A ground-state bootstrap for a spin-½ chain with YXY, XZ, ZX and X terms

Each site n ∈ ℤ has a spin ½, with Pauli matrices Xₙ, Yₙ, Zₙ, and

H = Σₙ [YₙXₙ₊₁Yₙ₊₂ + XₙZₙ₊₁ + ZₙXₙ₊₁ − 0.5 Xₙ].

Without a trial state, bound ⟨Xₙ⟩ and the energy per site, e, in every translation-invariant ground state.

Bounds are rounded outwards (lower ones down, upper ones up). Widths and percentages come from the printed bounds.

A ground state is stationary and no local operator A can lower its energy, so ⟨[H, A]⟩ = 0 and ⟨A†[H, A]⟩ ≥ 0. Here

[H, Xₙ] = 2i(Xₙ₋₁Yₙ + YₙXₙ₊₁ − Yₙ₋₂Xₙ₋₁Zₙ − ZₙXₙ₊₁Yₙ₊₂),
[H, Yₙ] = 2i(−0.5Zₙ − Xₙ₋₁Xₙ + Zₙ₋₁Zₙ − XₙXₙ₊₁ + ZₙZₙ₊₁ + Yₙ₋₁ZₙYₙ₊₁),
[H, Zₙ] = 2i(0.5Yₙ − Zₙ₋₁Yₙ − YₙZₙ₊₁ + Yₙ₋₂Xₙ₋₁Xₙ − Yₙ₋₁YₙYₙ₊₁ + XₙXₙ₊₁Yₙ₊₂).

A semidefinite program over locally translation-invariant density matrices on four spins gives only ⟨Xₙ⟩ ≥ −1. Each line adds one equation, or the real part of one inequality, rescaled and with its strings translated to the origin. It was picked for its gain and brevity, from up to 12 violated ones tried at that step. Its value at the previous optimum and the program's new bound follow.
- A = X₁Y₂: ⟨2X₁ + X₁Z₂ + 2X₁X₂X₃ − 2X₁Y₂Y₃ − 2X₁Z₂Z₃ + 2Y₁X₂Z₃Y₄⟩ = 0 (was −4.00), and now ⟨Xₙ⟩ ≥ −0.720.
- A = Y₁ + Y₂ − 2iZ₁Z₂: ⟨5X₁ + 4Z₁ − 14X₁Z₂ − 8Y₁Y₂ − 14Z₁X₂ − 8Z₁Z₃ − 10Y₁X₂Y₃⟩ ≥ 8 (was −24.25), and now ⟨Xₙ⟩ ≥ −0.650.
- A = Y₁Y₂Y₃: ⟨2Z₁ − Y₁Y₂Z₃ − Y₁Z₂Y₃ − Z₁Y₂Y₃ + 2Y₁Z₂Y₄ + 2Y₁Z₃Y₄ − 2X₁X₂Y₃Y₄ − 2Y₁Y₂X₃X₄ + 2Y₁Y₂Z₃Z₄ + 2Z₁Z₂Y₃Y₄⟩ = 0 (was −0.76), and now ⟨Xₙ⟩ ≥ −0.640.
- A = Y₁X₂: ⟨2X₁ + Z₁X₂ + 2X₁X₂X₃ − 2Y₁Y₂X₃ − 2Z₁Z₂X₃ + 2Y₁Z₂X₃Y₄⟩ = 0 (was −0.30), and now ⟨Xₙ⟩ ≥ −0.637.

Starting afresh from ⟨Xₙ⟩ ≤ 1:
- A = X₁Y₂: ⟨2X₁ + X₁Z₂ + 2X₁X₂X₃ − 2X₁Y₂Y₃ − 2X₁Z₂Z₃ + 2Y₁X₂Z₃Y₄⟩ = 0 (was 4.00), and now ⟨Xₙ⟩ ≤ 0.720.
- A = Y₁Y₂Y₃: ⟨2Z₁ − Y₁Y₂Z₃ − Y₁Z₂Y₃ − Z₁Y₂Y₃ + 2Y₁Z₂Y₄ + 2Y₁Z₃Y₄ − 2X₁X₂Y₃Y₄ − 2Y₁Y₂X₃X₄ + 2Y₁Y₂Z₃Z₄ + 2Z₁Z₂Y₃Y₄⟩ = 0 (was −2.33), and now ⟨Xₙ⟩ ≤ 0.657.
- A = Y₁X₂: ⟨2X₁ + Z₁X₂ + 2X₁X₂X₃ − 2Y₁Y₂X₃ − 2Z₁Z₂X₃ + 2Y₁Z₂X₃Y₄⟩ = 0 (was 0.69), and now ⟨Xₙ⟩ ≤ 0.645.
- A = Z₁Y₂: ⟨2Z₁ − Y₁Y₂ − Z₁Z₂ − 2Z₁X₂X₃ − 2Z₁Y₂Y₃ + 2Z₁Z₂Z₃ + 2Y₁X₂X₃Y₄⟩ = 0 (was −0.68), and now ⟨Xₙ⟩ ≤ 0.642.

Starting afresh from e ≤ 1.847:
- A = Y₁ + Y₂ − 2iZ₁Z₂: ⟨5X₁ + 4Z₁ − 14X₁Z₂ − 8Y₁Y₂ − 14Z₁X₂ − 8Z₁Z₃ − 10Y₁X₂Y₃⟩ ≥ 8 (was −30.49), and now e ≤ 0.237.
- A = Z₁ − X₂ + iX₁Y₂: ⟨X₁ − 5X₁Z₂ + 2Y₁Y₂ − Z₁X₂ − 2X₁X₃ − 6Y₁X₂Y₃ − 2Y₁Y₂Z₃ + 2Y₁X₂Y₄⟩ ≥ 2 (was −4.45), and now e ≤ 0.069.
- A = X₁ − 2iY₁X₂ − iZ₁Y₂: ⟨3X₁ − 2Z₁ − 4X₁Z₂ + 4Y₁Y₂ − 16Z₁X₂ + 4Z₁Z₃ − 8Y₁X₂Y₃ + 2Y₁X₂Y₄⟩ ≥ 4 (was −10.14), and now e ≤ −0.183.

The state may be averaged over complex conjugation and over the Pauli strings that commute with H, which settles many equations. With the remaining ones that fit the window (for single strings A within it), and the inequalities of all A on k adjacent spins, the bounds are as follows. Widths are those of e, relative to the estimate |e| ≈ 1.74242 from the trial state below.

spins | k | equations | ⟨Xₙ⟩ | e | width / |e| | time
3 | 1 | 1 | −0.679 to 0.773 | −2.107 to 0.001 | 121% | 0.07 s
4 | 2 | 6 | −0.624 to 0.609 | −1.847 to −0.596 | 72% | 0.1 s
5 | 3 | 28 | −0.369 to 0.559 | −1.779 to −0.969 | 46% | 1 s
6 | 3 | 120 | −0.238 to 0.550 | −1.750 to −1.052 | 40% | 26 s

A matrix-product state of bond dimension 32 has ⟨Xₙ⟩ = 0.5387 and proves e ≤ −1.74242. On five spins:

conditions | ⟨Xₙ⟩
equations only | −0.587 to 0.587
equations, k = 1 | −0.586 to 0.582
equations, k = 2 | −0.572 to 0.571
equations, k = 3 | −0.369 to 0.559
e ≤ −1.74242 only | 0.290 to 0.647
equations, k = 3, e ≤ −1.74242 | 0.437 to 0.551

The interval from commutators, of width 0.928, is 2.6 times wider than the one from the trial energy, of width 0.357. On five spins positivity alone gives e ≥ −1.779, and commutators add nothing to these digits. Without a trial state, the best bounds are −0.238 ≤ ⟨Xₙ⟩ ≤ 0.550 and −1.750 ≤ e ≤ −1.052. They come from the first table's row for six spins. The programs' certificates are not printed.